Ground state of 8 logarithmic charges on the half-line x > 0 beside 1 fixed charge

8 classical unit charges move on the half-line x > 0, with the pair energy −ln|x − x′|. Each also has the energy U(x) = (1/2)x − ln|x|, from a uniform field and a charge 1 fixed at 0. Find the lowest energy E₀, and how close small clusters come to it from below.

Bounds are rounded outwards (lower ones down, upper ones up). Gaps come from the printed bounds.

With the order fixed, every term is convex, so the energy lies above its tangent plane and a stationary point is that sector's minimum. Following Stieltjes, let y = Π(x − x_i). The force on x_i from the other mobile charges is y″/(2y′), and must equal U′ = 1/2 − 1/x. So xy″ + (−x + 2)y′ vanishes at all 8 zeros of y, and is a multiple of y. The leading power fixes the factor as −8.

The operator acts as x ↦ −x + 2, x² ↦ −2x² + 6x, x³ ↦ −3x³ + 12x², x⁴ ↦ −4x⁴ + 20x³, x⁵ ↦ −5x⁵ + 30x⁴, x⁶ ↦ −6x⁶ + 42x⁵, x⁷ ↦ −7x⁷ + 56x⁶, x⁸ ↦ −8x⁸ + 72x⁷. Matching powers from the top, each coefficient is the one before times −72, −28, −14, −15/2, −4, −2, −6/7, −1/4, so y is proportional to the Laguerre polynomial x⁸ − 72x⁷ + 2016x⁶ − 28224x⁵ + 211680x⁴ − 846720x³ + 1693440x² − 1451520x + 362880, with zeros at 0.409, 1.385, 2.956, 5.182, 8.162, 12.07, 17.25, 24.586.

The energy needs only symmetric functions. The discriminant Π(x_i − x_j)² is 2⁶⁶·3²⁸·5⁸·7¹², while |y(0)| = 2⁷·3⁴·5·7 and Σx = 72. So
E₀ = 36 − 40 ln 2 − 18 ln 3 − 5 ln 5 − 7 ln 7,
which lies between −33.169470 and −33.169469.

Cluster bounds, for comparison. Averaging over all subsets of m charges, E is 56/(m(m − 1)) times the mean energy of a subset in the weaker field tU, with t = (m − 1)/7. The same equation gives a subset's minimum. The last column is the gap per pair, relative to the unit coupling.
m | t | polynomial | best positions | minimum | factor | lower bound | gap
2 | 1/7 | x² − 18x + 18 | 1.063, 16.937 | −1.89191 | 28 | −52.974 | 71%
3 | 2/7 | 2x³ − 54x² + 297x − 198 | 0.772, 6.502, 19.726 | −4.72556 | 28/3 | −44.106 | 39%
4 | 3/7 | x⁴ − 36x³ + 360x² − 1040x + 520 | 0.628, 3.801, 10.181, 21.389 | −8.54760 | 14/3 | −39.889 | 24%
5 | 4/7 | 32x⁵ − 1440x⁴ + 20880x³ − 114840x² + 215325x − 86130 | 0.542, 2.645, 6.548, 12.732, 22.533 | −13.32284 | 14/5 | −37.304 | 15%
6 | 5/7 | … | 0.483, 2.023, 4.719, 8.774, 14.617, 23.383 | −19.02808 | 28/15 | −35.520 | 8.4%
7 | 6/7 | … | 0.441, 1.641, 3.648, 6.564, 10.58, 16.077, 24.048 | −25.64746 | 4/3 | −34.197 | 3.7%